Which operators carry a lower bound: 6 electrons in 5 orbitals of vinyl fluoride with its H4–C1–C2–F dihedral at 100°

Vinyl fluoride (C₂H₃F, SMILES C=CF, with its heavy atoms numbered from the left), turned about its C1–C2 bond so that the dihedral H4–C1–C2–F is 100° (from 180°). Bond lengths in Å: C1–C2 1.31; C2–F 1.34. We keep 6 electrons in 5 atom-centred combinations of RHF/6-31G orbitals, and freeze the other 18. They are 1 = sp(C2→F), 2 = sp(F→C2), 3 = p(F), 4 = p(C1), 5 = p(C2).

Let a_p and b_p remove an up and a down electron from orbital p, and E_pq = a_p†a_q + b_p†b_q. Then H = Σ h_pq E_pq + ½ Σ (pq|rs) (E_pq E_rs − δ_qr E_ps) is defined by these rounded integrals, with h_pq = h_qp and (pq|rs) = (qp|rs) = (rs|pq). Any others are set to zero. That can drop small repulsion integrals, apart from their mean field, which we add to h. With that and the rounding, this H is only a model of the active space. Energies are in millihartree.
h11 = −2673, h22 = −4031, h33 = −3497, h44 = −1704, h55 = −2327, h12 = −519, h13 = −39, h14 = −60, h15 = −110, h23 = −28, h24 = −5, h25 = −160, h34 = −4, h35 = −108, h45 = −61
(11|11) = 741, (11|22) = 533, (11|33) = 431, (11|44) = 322, (11|55) = 594, (22|22) = 1152, (22|33) = 888, (22|44) = 241, (22|55) = 410, (33|33) = 920, (33|44) = 221, (33|55) = 356, (44|44) = 586, (44|55) = 334, (55|55) = 635
(12|12) = 16, (13|13) = 6, (14|14) = 3, (15|15) = 51, (23|23) = 84, (25|25) = 2, (35|35) = 4, (45|45) = 5
(11|12) = 33, (11|13) = 5, (11|14) = −16, (11|15) = 11, (11|25) = 10, (11|35) = 3, (11|45) = −17, (22|12) = 9, (22|13) = 5, (22|14) = −14, (22|15) = 36, (22|23) = 5, (22|24) = 13, (22|25) = 7, (22|34) = 3, (22|35) = −6, (22|45) = −12, (33|12) = −5, (33|13) = 4, (33|14) = −9, (33|15) = 27, (33|23) = 5, (33|24) = 10, (33|25) = 4, (33|34) = 4, (33|35) = −13, (33|45) = −9, (44|12) = −2, (44|13) = 4, (44|15) = 2, (44|23) = 5, (44|24) = 7, (44|34) = 5, (44|35) = −2, (44|45) = −13, (55|12) = 12, (55|13) = 12, (55|14) = −9, (55|15) = 23, (55|23) = 14, (55|25) = 6, (55|45) = −15
(12|14) = −3, (12|15) = 5, (12|25) = 3, (12|35) = 5, (13|15) = 8, (13|23) = 5, (13|25) = 2, (14|15) = −4, (14|45) = 2, (15|23) = 14, (15|25) = 3, (15|35) = 5, (15|45) = −3, (23|25) = 2, (23|34) = 3, (23|35) = 2, (25|35) = 2

E₀ is the lowest energy of this finite-basis H for 6 electrons with total spin 0. ⟨H⟩ is linear in the moments γ_pq = ⟨E_pq⟩ and Γ(pq|rs) = ⟨E_pq E_rs⟩ − δ_qr γ_ps, the spin-free one- and two-electron reduced density matrices (RDMs). As H is real, we can take the state to be real, with γ_pq = γ_qp and Γ(pq|rs) = Γ(rs|pq) = Γ(qp|sr). Minimizing ⟨H⟩ over all values of the moments that meet a chosen set of necessary conditions is a semidefinite program, and gives a lower bound (the variational 2-RDM method, or bootstrap).

Our operators are the excitations E_pq, the triplet excitations M_pq = √6 b_p†a_q, the singlet pairs S_pq = b_q a_p + b_p a_q, the triplet pairs T_pq = √6 a_q a_p, the hole pairs S† and T†, and c_p = √2 a_p and c†. The square roots only clear fractions. Averaging a state over all directions of its spin leaves γ and Γ unchanged, so we always do so, for trial states too. Then γ and Γ determine the averages of our operators' products. Normal ordering gives
⟨T_pq†T_rs⟩ = Γ(pr|qs) − Γ(ps|qr)
For holes, add 2δ_pq w_rs + 2δ_rs w_pq − δ_ps w_rq − δ_rq w_ps to each Γ(pq|rs), where w = δ − γ.

The N-representability conditions that we impose are:
- Sum rules, two for the number of electrons and one for the total spin: R = Σ γ_pp − 6, R_pq = Σ_r Γ(pq|rr) − 5γ_pq and V_pq = Σ_r Γ(pr|rq) + γ_pq are zero.
- Box bounds: 0 ≤ γ_pp ≤ 2, 0 ≤ Γ(pp|qq) ≤ 4, and any other γ is within ±1 and Γ within ±2.
- ⟨A†A⟩ ≥ 0 for each single operator A above.
- The square O†O has ⟨O†O⟩ ≥ 0 for every real combination O of the operators in a chosen basis, so that their moment matrix ⟨A†B⟩ is positive semidefinite. It has a block for each type of operator, and the constant 1 counts as type E. Complete blocks give the P (S, T), Q (S†, T†) and G (E, M) conditions.

This H is small enough to diagonalize, so we do that first. To make a trial state, we take the main kets of the exact lowest state, and optimize and round their amplitudes. This trial state, which we don't normalize, gives an upper bound. In its kets, pq creates the singlet pair a_p†b_q† + a_q†b_p†, and pp creates a_p†b_p†.
ψ = 100|22 33 45⟩ + 77|22 33 44⟩ + 76|12 33 45⟩ + 60|12 33 44⟩ + 41|22 33 55⟩ + 37|11 33 45⟩ + 32|11 33 44⟩ − 32|22 34 55⟩ + 28|12 33 55⟩ + 27|22 35 44⟩ − 17|12 34 55⟩ + 15|12 35 44⟩ − 14|24 33 55⟩ + 12|11 33 55⟩ + 11|15 22 33⟩ − 10|11 25 33⟩ + 9|25 33 44⟩ − 8|14 33 55⟩ − 6|11 34 55⟩ + 6|11 35 44⟩ − 5|13 22 55⟩ + 5|15 33 44⟩ + 4|22 44 55⟩ − 3|11 22 33⟩ − 3|11 24 33⟩ − 3|13 22 45⟩ + 3|15 24 33⟩ − 2|11 22 45⟩ + 2|11 23 55⟩ + 2|12 44 55⟩ − 2|23 44 55⟩ − |11 24 35⟩ − |13 22 44⟩
Its energy is U ≈ −11816.322, and its correlation energy, counted from the determinant of its most occupied natural orbitals, is 54. The orbitals hold 0.61, 1.39, 1.92, 1.19 and 0.90 electrons, each rounded separately. By the gap we mean U minus the lower bound, and by a gain or loss a rise or fall of the lower bound. We also use E₀ to judge our progress and decide when to stop.

We start with all 111 operators in the basis. The bound is then −11818.205, and the gap is 1.883. Adding the T1 and T2 conditions as well, ⟨O†O + OO†⟩ ≥ 0 for every cubic O, would leave 0.731. The question is which of our operators the bound needs, if we let the gap grow to a limit of about 6.5. Choices are made before rounding, and ties or very near ties are broken arbitrarily. Gains, losses and computed bounds follow from the rounded gaps, so a very small gain or loss shows as zero. Moments, matrix entries, weights and other diagnostics are each rounded from unrounded values, so they can disagree in the last digits, or show as zero when small. Numbers are computed in floating point unless they are called proved. Proved bounds are rounded outwards, and the windows between them come from the printed numbers, as do percentages. By the minimizer we mean the optimal moments, taken near their analytic centre if they aren't unique.

Leaving aside the smallest blocks:
block | operators | gap without it | gap with no other block
E | 26 | 31.5 | 68.8
M | 25 | 2.736 | 99.7
S | 15 | 2.628 | 1351
S† | 15 | 4.24 | 975
T | 10 | 1.883 | 2102
T† | 10 | 3.69 | 1843

The dual solution is a certificate: it writes ⟨H⟩ as the bound plus nonnegative terms, such as weighted squares. A term's slack is its value in ψ, so the slacks add up to the gap and show where the bound, or ψ, falls short. In a tight certificate, an operator's square can therefore have a large weight only if the operator nearly annihilates ψ. A certificate's split into squares isn't unique, so squares that we quote in different places can come from different splits.

These are some of the certificate's main squares:
weight | operator | slack
238 | E21 + 0.85 E11 − 0.72 E22 − 1.37 + … | 0.18
78 | T13† − 0.34 T25† + 0.22 T24† − 0.14 T45† + … | 0.08
75 | M21 − 0.7 M22 + 0.38 M35 − 0.28 M12 + … | 0.20
75 | E44 − 0.54 E45 − 0.51 E11 − 0.47 E22 + … | 0.15
61 | E31 + 0.74 E51 + 0.46 E25 − 0.38 E24 + … | 0.20
39 | S12† + 0.97 S22† + 0.39 S11† + 0.23 S34† + … | 0.04
The operator E21 − 0.7 E22 takes an electron from the antibonding combination of sp(C2→F) and sp(F→C2), φ1 − 0.7φ2 (where φ_p is orbital p), which holds only 0.03 electrons. So its square averages to only 0.036 in ψ, against 1.1 for E21 alone.
To see why T13† and T25† go together, note that T13†|22 34 55⟩ = −T25†|12 33 45⟩. These kets have amplitudes −32 and 76 in ψ, so they cancel in T13† − 0.42 T25†. Its square averages to 0.0015 in ψ, against 0.20 for T13† alone.
The operator M21 − 0.7 M22 takes an electron from the antibonding combination of sp(C2→F) and sp(F→C2), φ1 − 0.7φ2, which holds only 0.03 electrons. So its square averages to only 0.080 in ψ, against 0.37 for M21 alone.

Losses from leaving out sum rules instead: the R_pp → 0.000; the other R_pq → 0.000; the spin rules → 0.307; all but R → 1.29.

We first remove the whole of blocks T, c and c†, which leaves a gap of 1.883. We then try removing each operator in turn, and drop E33, M14, M15, M23, M33, M51, M55 and S13, which add little. That leaves a gap of 1.910. From here we remove one operator at a time. Removing an operator is like adding an infinite ε to its diagonal entry in the moment matrix. As ε grows, the bound falls at the rate Z, the operator's diagonal entry in the certificate's Gram matrix. But Z shrinks as other operators take over, at first over the range r = −Z/(dZ/dε). So Zr is a rough guide to the loss. It is usually too low, and far too low if the others can't take over fully. One extra solve gives Z and r for every operator, from the interior-point solver's Hessian on the central path at a barrier weight of gap/200. The first time, we try every removal by solving again. After that we try the four with the least Zr, five at random, and those that lost least when last tried. We take the one that loses least, and the tables show it with a random sample of the others that we tried.

Next we remove M53, which leaves a gap of 1.915.

With 82 operators left, the gap is 1.915. We try 11 removals, and show 6.
operator | Z | r | Zr | loss
E13 | 0.91 | 0.030 | 0.027 | 0.047
E52 | 9.5 | 0.036 | 0.34 | 0.671
M11 | 4.8 | 0.0060 | 0.029 | 0.029
M41 | 1.1 | 0.014 | 0.015 | 0.015
M54 | 3.5 | 0.0049 | 0.017 | 0.058
T14† | 3.1 | 0.028 | 0.087 | 0.149
We remove M41, which moves an electron from sp(C2→F) to p(C1) and flips its spin.

Next we remove these, with the gap after each: M42 → 1.953; M13 → 1.983.

With 79 operators left, the gap is 1.983. We try 11 removals, and show 8.
operator | Z | r | Zr | loss
E13 | 1.1 | 0.030 | 0.033 | 0.053
M11 | 4.8 | 0.0079 | 0.038 | 0.050
M25 | 0.32 | 0.079 | 0.025 | 0.030
M43 | 0.094 | 0.17 | 0.016 | 0.043
M54 | 4.3 | 0.0055 | 0.024 | 0.058
S11† | 7.4 | 0.019 | 0.14 | 0.292
T12† | 238 | 0.026 | 6.2 | 1.82
T24† | 6.2 | 0.014 | 0.087 | 0.114
We remove M25, which moves an electron from p(C2) to sp(F→C2) and flips its spin.

With 78 operators left, the gap is 2.013. We try 10 removals, and show 6.
operator | Z | r | Zr | loss
E13 | 1.0 | 0.030 | 0.030 | 0.047
M11 | 6.5 | 0.012 | 0.078 | 0.135
M32 | 4.1 | 0.0047 | 0.019 | 0.019
M52 | 0.35 | 0.070 | 0.025 | 0.033
S55 | 7.9 | 0.020 | 0.16 | 0.906
T34† | 13 | 0.0032 | 0.042 | 0.152
We remove M32, which moves an electron from sp(F→C2) to p(F) and flips its spin.

Next we remove M52, which leaves a gap of 2.053.

With 76 operators left, the gap is 2.053. We try 9 removals, and show 6.
operator | Z | r | Zr | loss
E13 | 1.0 | 0.030 | 0.030 | 0.048
E31 | 79 | 0.0028 | 0.22 | 0.341
M31 | 1.4 | 0.019 | 0.027 | 0.036
M43 | 0.079 | 0.24 | 0.019 | 0.042
S44 | 6.9 | 0.010 | 0.069 | 0.223
S44† | 74 | 0.014 | 1.0 | 0.828
We remove M31, which moves an electron from sp(C2→F) to p(F) and flips its spin.

Next we remove these, with the gap after each: M54 → 2.121; M44 → 2.149; M43 → 2.161.

With 72 operators left, the gap is 2.161. We try 10 removals, and show 9.
operator | Z | r | Zr | loss
E13 | 0.87 | 0.030 | 0.026 | 0.037
E23 | 2.5 | 0.013 | 0.033 | 0.048
E34 | 20 | 0.0038 | 0.076 | 0.359
M34 | 2.0 | 0.017 | 0.034 | 0.083
M45 | 0.22 | 0.15 | 0.033 | 0.061
S33 | 0.084 | 0.86 | 0.072 | 0.132
S34 | 0.61 | 0.10 | 0.061 | 0.112
S45 | 11 | 0.020 | 0.22 | 0.87
T35† | 41 | 0.0033 | 0.14 | 0.274
We remove E13, which moves an electron from p(F) to sp(C2→F).

Next we remove M45, which leaves a gap of 2.255.

With 70 operators left, the gap is 2.255. We try 9 removals, and show 6.
operator | Z | r | Zr | loss
E22 | 143 | 0.0038 | 0.54 | 0.93
M34 | 1.7 | 0.015 | 0.026 | 0.078
S22 | 2.0 | 0.018 | 0.036 | 0.072
S23 | 0.073 | 0.49 | 0.036 | 0.050
S34 | 0.54 | 0.10 | 0.054 | 0.096
S22† | 55 | 0.0084 | 0.46 | 4.87
We remove S23, which takes a singlet pair from sp(F→C2) and p(F).

Next we remove M34, which leaves a gap of 2.370.

With 68 operators left, the gap is 2.370. We try 12 removals, and show 6.
operator | Z | r | Zr | loss
E23 | 0.18 | 0.21 | 0.038 | 0.055
E41 | 18 | 0.013 | 0.23 | 0.596
E45 | 29 | 0.045 | 1.3 | 1.27
E52 | 9.5 | 0.039 | 0.37 | 0.64
S22 | 1.8 | 0.018 | 0.032 | 0.048
T24† | 6.2 | 0.020 | 0.12 | 0.222
We remove S22, which takes a singlet pair from sp(F→C2).

With 67 operators left, the gap is 2.418. We try 9 removals, and show 7.
operator | Z | r | Zr | loss
E12 | 33 | 0.076 | 2.5 | 3.78
E23 | 0.21 | 0.21 | 0.044 | 0.061
E34 | 25 | 0.0048 | 0.12 | 0.404
S24 | 1.5 | 0.029 | 0.044 | 0.077
S34 | 0.52 | 0.11 | 0.057 | 0.105
S44† | 66 | 0.024 | 1.6 | 1.44
S55† | 10 | 0.0059 | 0.059 | 0.83
We remove E23, which moves an electron from p(F) to sp(F→C2).

With 66 operators left, the gap is 2.479. We try 15 removals, and show 5.
operator | Z | r | Zr | loss
S11 | 16 | 0.0083 | 0.13 | 0.92
S24 | 1.5 | 0.030 | 0.045 | 0.079
S34 | 0.57 | 0.11 | 0.063 | 0.120
S35 | 1.5 | 0.091 | 0.14 | 0.417
S25† | 24 | 0.010 | 0.24 | 0.77
We remove S24, which takes a singlet pair from sp(F→C2) and p(C1).

With 65 operators left, the gap is 2.558. We try 10 removals, and show 5.
operator | Z | r | Zr | loss
E24 | 13 | 0.0093 | 0.12 | 0.309
E53 | 2.2 | 0.067 | 0.15 | 0.301
S34 | 0.56 | 0.13 | 0.073 | 0.149
S44 | 5.9 | 0.015 | 0.089 | 0.357
T14† | 2.3 | 0.037 | 0.085 | 0.157
We remove S34, which takes a singlet pair from p(F) and p(C1).

Next we remove these, with the gap after each: S33 → 2.827; T14† → 2.985.

With 62 operators left, the gap is 2.985. We try 8 removals, and show 6.
operator | Z | r | Zr | loss
E24 | 9.1 | 0.010 | 0.091 | 0.29
E31 | 49 | 0.0036 | 0.18 | 0.31
M24 | 0.20 | 0.51 | 0.10 | 0.15
S15 | 14 | 0.014 | 0.20 | 0.31
S34† | 29 | 0.0084 | 0.24 | 0.36
T34† | 16 | 0.0047 | 0.075 | 0.18
We remove M24, which moves an electron from p(C1) to sp(F→C2) and flips its spin.

Next we remove T34†, which leaves a gap of 3.32.

With 60 operators left, the gap is 3.32. We try 21 removals, and show 9.
operator | Z | r | Zr | loss
E24 | 14 | 0.011 | 0.15 | 0.40
E32 | 53 | 0.0057 | 0.30 | 0.48
E41 | 25 | 0.018 | 0.45 | 3.49
M12 | 7.5 | 0.067 | 0.50 | 0.59
S14 | 1.2 | 0.092 | 0.11 | 0.18
S25 | 4.7 | 0.042 | 0.20 | 0.37
S55 | 11 | 0.079 | 0.87 | 1.47
S24† | 21 | 0.0089 | 0.19 | 0.46
S55† | 10 | 0.013 | 0.13 | 1.34
We remove S14, which takes a singlet pair from sp(C2→F) and p(C1). That makes the constant matter more: its loss rises from 0.51 to 0.74.

With 59 operators left, the gap is 3.50. We try 13 removals, and show 6.
operator | Z | r | Zr | loss
E43 | 1.8 | 0.13 | 0.23 | 0.59
E52 | 5.0 | 0.035 | 0.18 | 0.38
S11 | 9.1 | 0.019 | 0.17 | 0.85
S25 | 6.3 | 0.050 | 0.32 | 0.56
T25† | 33 | 0.014 | 0.46 | 0.52
T35† | 48 | 0.0047 | 0.23 | 0.23
We remove T35†, which puts a triplet pair into p(F) and p(C2).
The new minimizer has Γ(33|55) = 1.647 (1.668 in ψ) and Γ(35|53) = −0.763 (−0.782 in ψ; coefficient 4 in ⟨H⟩, counting every term with this moment). For A = T35†, B = T12† and C = T25†,
⟨A†A⟩ = 6 − 3γ33 − 3γ55 + Γ(33|55) − Γ(35|53) = 0
⟨A†B⟩ = Γ(13|25) − Γ(15|23) = −0.0008, ⟨B†B⟩ = 6 − 3γ11 − 3γ22 + Γ(11|22) − Γ(12|21) = 0.033
⟨A†C⟩ = −3γ23 + Γ(23|55) − Γ(25|53) = −0.038, ⟨B†C⟩ = 3γ15 + Γ(12|25) − Γ(15|22) = 0.176, ⟨C†C⟩ = 6 − 3γ22 − 3γ55 + Γ(22|55) − Γ(25|52) = 0.99
So O = A − 0.8B + 0.2C has ⟨O†O⟩ = −0.010, against 0.0034 in ψ.

With 58 operators left, the gap is 3.73. We try 16 removals, and show 7.
operator | Z | r | Zr | loss
E25 | 22 | 0.019 | 0.42 | 1.10
E34 | 58 | 0.0087 | 0.50 | 0.74
E44 | 136 | 0.012 | 1.6 | 4.22
E52 | 6.6 | 0.037 | 0.24 | 0.55
E53 | 1.4 | 0.067 | 0.094 | 0.20
S44 | 3.1 | 0.058 | 0.18 | 0.39
S34† | 19 | 0.0081 | 0.15 | 0.56
We remove E53, which moves an electron from p(F) to p(C2). That makes E22 matter more: its loss rises from 1.82 to 3.71.

Next we remove T45†, which leaves a gap of 4.26.

With 56 operators left, the gap is 4.26. We try 11 removals, and show 6.
operator | Z | r | Zr | loss
E15 | 3.7 | 0.026 | 0.10 | 0.60
E21 | 223 | 0.095 | 21 | 18.00
E24 | 14 | 0.017 | 0.24 | 0.95
S11 | 6.8 | 0.020 | 0.14 | 0.70
S15 | 9.3 | 0.014 | 0.13 | 0.26
S15† | 13 | 0.046 | 0.60 | 1.67
We remove S15, which takes a singlet pair from sp(C2→F) and p(C2).

Next we remove these, with the gap after each: S44 → 4.78; S12 → 5.02; S11 → 5.32; S25 → 5.53; S35 → 5.54; S45 → 5.54; S55 → 5.54; M35 → 6.01.

Every removal that we try now would take the gap past our limit, so we stop. A check of all the removals shows that the cheapest, of M22, would raise it to 6.51. We end with these 47 operators, for which the bound is −11822.33 and the gap is 6.01:
Complete blocks: S†
Block E: all but E13, E23, E33 and E53
Block M: M11, M12, M21, M22
Block T†: all but T14†, T34†, T35† and T45†

Losses don't add. Two operators that can stand in for each other lose more together than the sum, and two that need each other lose less. We try a random 40 of the 756 pairs that share an orbital or a block. These are the three that lose most relative to the sum, the two that lose least, and two more at random:
A | B | without A | without B | without both
E12 | E45 | 5.06 | 31.0 | 36.5
E15 | E51 | 2.19 | 12.85 | 47.3
E31 | S13† | 1.35 | 3.41 | 35.1
E31 | T23† | 1.35 | 2.13 | 5.51
S14† | T12† | 1.52 | 3.84 | 5.26
S15† | S35† | 2.66 | 1.77 | 3.96
T12† | T13† | 3.84 | 1.53 | 4.05

The sum-of-squares certificate for the conditions that we chose, rounded to rational numbers and verified in exact arithmetic, proves E₀ ≥ −11822.34. These are some of its main squares:
weight | operator | slack
277 | E11 + 0.76 E21 + 0.43 E55 − 1.49 + … | 0.3
166 | E22 − 0.61 E21 − 0.37 E55 − 0.33 E44 + … | 0.3
112 | E44 − 0.52 E41 − 0.45 E45 − 1.01 + … | 0.6
76 | S22† + 0.85 S12† + 0.32 S25† + 0.27 S11† + … | 0.1
71 | E51 + 0.55 E32 + 0.42 E15 − 0.39 E52 + … | 1.4
53 | M21 + 0.51 M11 − 0.43 M22 − 0.34 M12 | 0.3
The operator E22 − 1.5 E21 takes an electron from the antibonding combination of sp(F→C2) and sp(C2→F), φ2 − 1.5φ1, which holds only 0.02 electrons. So its square averages to only 0.077 in ψ, against 2.3 for E22 alone.

With the trial state, we have proved −11822.34 ≤ E₀ ≤ −11816.32, a window of 6.02, or 11% of ψ's correlation energy. Our earlier diagonalization gave E₀ ≈ −11817.05, so the lower bound is off by 5.29 and the upper by 0.73.